Weighted clusters for the SU(3) Heisenberg model on a bond-depleted body-centred cubic lattice, J = (1, 0.5, 1)

SU(3) spins, each with three colours, sit on an infinite body-centred cubic lattice with 1/8 of its bonds removed. Its 3D cell has four sites (A1, A2, B1, B2), and B1(1,1,0) is B1 shifted by (1,1,0) cells. Each cell's 14 bonds form three symmetry classes:
class 1, J₁ = 1: A1–B1, A1–B1(1,1,0), A1–B2, A1–B2(−1,−1,0), A2–B1, A2–B1(1,1,0), A2–B2(0,0,1), A2–B2(−1,−1,1) (making sheets)
class 2, J₂ = 0.5: A1–A1(1,0,0), A1–A1(0,1,0), A2–A2(1,0,0), A2–A2(0,1,0) (making sheets)
class 3, J₃ = 1: B1–B1(0,1,0), B2–B2(1,0,0) (making chains)
H = Σ J Pᵢⱼ counts each bond once. Pᵢⱼ swaps two sites' colours. Bound the ground-state energy per site, e.

Bounds are rounded outwards (lower ones down, upper ones up), and a tiny safety margin can shift even round values. Unless stated otherwise, gaps and percentages come from the printed numbers.

Let p₁, p₂, p₃ be the means of ⟨P⟩ over each class. Then e = 2p₁ + 0.5 p₂ + 0.5 p₃. The contents of Young diagrams with at most three rows show 4p₁ ≥ −2 on a four-arm star (A1, B1, B2, B1(1,1,0), B2(−1,−1,0)), 4p₁ + 2p₃ ≥ −2 on a six-arm star (B1, A1, A2, B1(0,1,0), B1(0,−1,0), A1(−1,−1,0), A2(−1,−1,0)) and 4p₁ + 4p₂ ≥ −2 on an eight-arm star. Multiplying by 0.125, 0.25 and 0.125 and summing gives e ≥ −1.0000.

Any state bounds e from above. These repeat a unit along the given cell vectors, perhaps with commuting or disjoint gates on top, so that interval arithmetic can evaluate them on the infinite lattice.
optimized unit | repeated by | e ≤
eight unentangled spins | (1,1,0) (1,0,−1) (1,−1,0) | 10⁻⁶
one 10-site and one 6-site cluster | (2,0,0) (1,0,−1) (0,2,0) | −0.2475
one 10-site and one 6-site cluster joined by four 3-site and two 2-site gates | (2,0,0) (1,0,−1) (0,2,0) | −0.3492

For Anderson's cluster bound, spread one cell's total couplings, 8 for p₁, 2 for p₂ and 2 for p₃, over the matching terms in a cluster, to make an operator W. Averaged over its symmetry copies, ⟨W⟩ = 4e in the ground state, so e ≥ λ/4 for its lowest eigenvalue λ. The weights can be tuned, and other terms added with weights that cancel over equivalent places, since neither changes that average. These are five of 38 clusters tried with tuned weights, each the best trade-off of bound and simplicity in its size range, except III, picked as a weaker contrast:
I, a square with two of its 19 neighbours: A1, B1, B1(0,1,0), A1(0,1,0), A1(−1,0,0), B2(−1,0,0)
II, a square with four of its 19 neighbours: A1, B1, B1(0,1,0), A1(0,1,0), A1(−1,0,0), B2(−1,0,0), B2, A1(1,1,0)
III, a class-1 square with four of its 20 neighbours: A1, B1, A2, B1(1,1,0), B1(0,1,0), A1(0,1,0), A2(0,1,0), B1(1,2,0)
IV, B1 with its six neighbours and two further sites: B1, A1(−1,−1,0), A1, A2(−1,−1,0), A2, B1(0,−1,0), B1(0,1,0), A1(−1,0,0), A1(0,−1,0)
V, a class-1 bond with nine of its twelve neighbours: A1, B1, A1(−1,−1,0), A1(−1,0,0), A1(0,−1,0), B1(0,1,0), A1(0,1,0), B1(0,−1,0), B1(1,1,0), A2, A2(−1,−1,0)

The table has certified lower bounds on e, with the number of free weights in brackets. The gap is from a row's best bound to the best trial state's energy, relative to 1.3492, that state's depth below the infinite-temperature energy 1.
cluster | sites | bonds by class | equal weights | tuned weights | added pair terms | added three-site terms | gap | seconds
I | 6 | 5+2+1 | −1.5083 | −1.5001 (5) | −1.2978 (7) | −1.2329 (13) | 65% | 0.3
II | 8 | 7+3+2 | −1.3089 | −1.2018 (9) | −1.1946 (16) | −1.1606 (42) | 60% | 1
III | 8 | 8+2+2 | −1.2248 | −1.2248 (1) | none free | −1.2248 (2) | 65% | 0.3
IV | 9 | 6+4+2 | −1.3720 | −1.1155 (3) | −1.0993 (7) | −1.0812 (17) | 54% | 2
V | 11 | 9+5+2 | −1.3204 | −1.0293 (13) | −0.9987 (33) | not run | 48% | 21
On V, tuned weights close 30% of the gap from −1.3204 and added pair terms 3.2%.

Number the sites of V from 1 to 11. Each row's terms share its weight evenly.
for | terms | equal weight | mean in a ground state of that W | tuned weight
p₁ | 1–2 | 8/9 | 0.047 | 2.39
p₁ | 1–9 | 8/9 | −0.810 | 0.63
p₁ | 2–3 | 8/9 | −0.587 | 1.49
p₁ | 2–10 | 8/9 | 0.031 | 1.5
p₁ | 2–11 | 8/9 | −0.821 | 1.14
p₁ | 4–6 | 8/9 | −0.837 | 0.18
p₁ | 5–8 | 8/9 | −0.786 | 0.15
p₁ | 6–7 | 8/9 | −0.929 | 0.09
p₁ | 9–10 | 8/9 | −0.888 | 0.43
p₂ | 1–4 | 0.4 | 0.167 | 0.51
p₂ | 1–5 | 0.4 | −0.169 | 0.54
p₂ | 1–7 | 0.4 | 0.148 | 0.36
p₂ | 3–4 | 0.4 | −0.107 | 0.3
p₂ | 3–5 | 0.4 | −0.094 | 0.29
p₃ | 2–6 | 1 | −0.069 | 1.05
p₃ | 2–8 | 1 | −0.230 | 0.95
Equal weights let p₁ be −0.929 on 6–7 but 0.047 on the equivalent 1–2. Tuning gives these two terms the weights 0.090 and 2.4, and both means become −0.413 in a mixture of the tuned W's lowest states. For the Young diagrams [5,3,3], [4,4,3], [5,4,2], [6,3,2], [5,5,1], W's lowest levels are −4.1179, −4.1161, −4.1112, −3.9851, −3.7357, and no other sector goes below the least of them. With these rounded weights, interval Cholesky factorization proves W ≥ −4.1180, so e ≥ −1.0295. The table's −1.0293 comes from a separate certificate, with the weights tuned to seven decimals.

That optimum still tells apart operators that the lattice makes equivalent. Added terms equalize the sets (a), (b) and (c) in turn, each the best of up to four tried, using twelve of the 20 further free weights.
set | added terms | mean just before its turn | weight
(a) | P on 1–6 | 0.757 | 0.076
(a) | P on 2–4 | 0.570 | 0.023
(a) | P on 2–5 | 0.711 | 0.119
(a) | P on 3–8 | 0.179 | −0.028
(a) | P on 6–10 | 0.264 | −0.094
(a) | P on 7–9 | 0.086 | −0.096
(a) | P on 8–11 | 0.606 | 0
(b) | P on 1–8 | 0.372 | 0.021
(b) | P on 2–7 | 0.400 | 0.156
(b) | P on 3–6 | −0.207 | −0.047
(b) | P on 5–9 | −0.018 | −0.092
(b) | P on 6–11 | 0.381 | −0.005
(b) | P on 8–10 | 0.176 | −0.033
(c) | P on 1–11 | 0.180 | 0.09
(c) | P on 3–10 | −0.136 | −0.09
The 16 earlier weights are now 2.296, 0.711, 1.566, 1.55, 0.974, 0.216, 0.207, 0.115, 0.365, 0.464, 0.513, 0.408, 0.321, 0.294, 1.07, 0.93. With this rounding, W ≥ −4.0414, so e ≥ −1.0104, a gain of 0.0191. With unrounded weights, the three steps bring 33%, 49% and 19% of the gain (101% in all, owing to rounding). The table's −0.9987 comes from a separate certificate, with all 33 free weights tuned to seven decimals.

The best lower bound is the table's entry for V with added pair terms, whose certificate isn't printed. So −0.9987 ≤ e ≤ −0.3492, which is 0.3492 to 0.9987 below the unentangled state's 0.
uncertified mean | optimum of cluster V | best trial state | difference × coefficient in e
p₁ | −0.4043 | −0.1887 | 0.4312
p₂ | −0.2396 | 0.0828 | 0.1612
p₃ | −0.1404 | −0.0267 | 0.0569
The last column adds up to 0.6493, which differs from cluster V's gap of 0.6495 owing to rounding.

Retuning cluster IV, without added terms, at other values of J₂ gives these bounds, beside its uncertified means:
J₂ | e ≥ | p₁ | p₂ | p₃
−0.1 | −1.0166 | −0.46 | 0.80 | −0.02
0.1 | −0.9687 | −0.47 | −0.26 | −0.01
0.3 | −1.0361 | −0.46 | −0.38 | 0.01
0.7 | −1.1992 | −0.46 | −0.43 | 0.03
0.9 | −1.2854 | −0.46 | −0.44 | 0.04
1.3 | −1.4620 | −0.45 | −0.45 | 0.05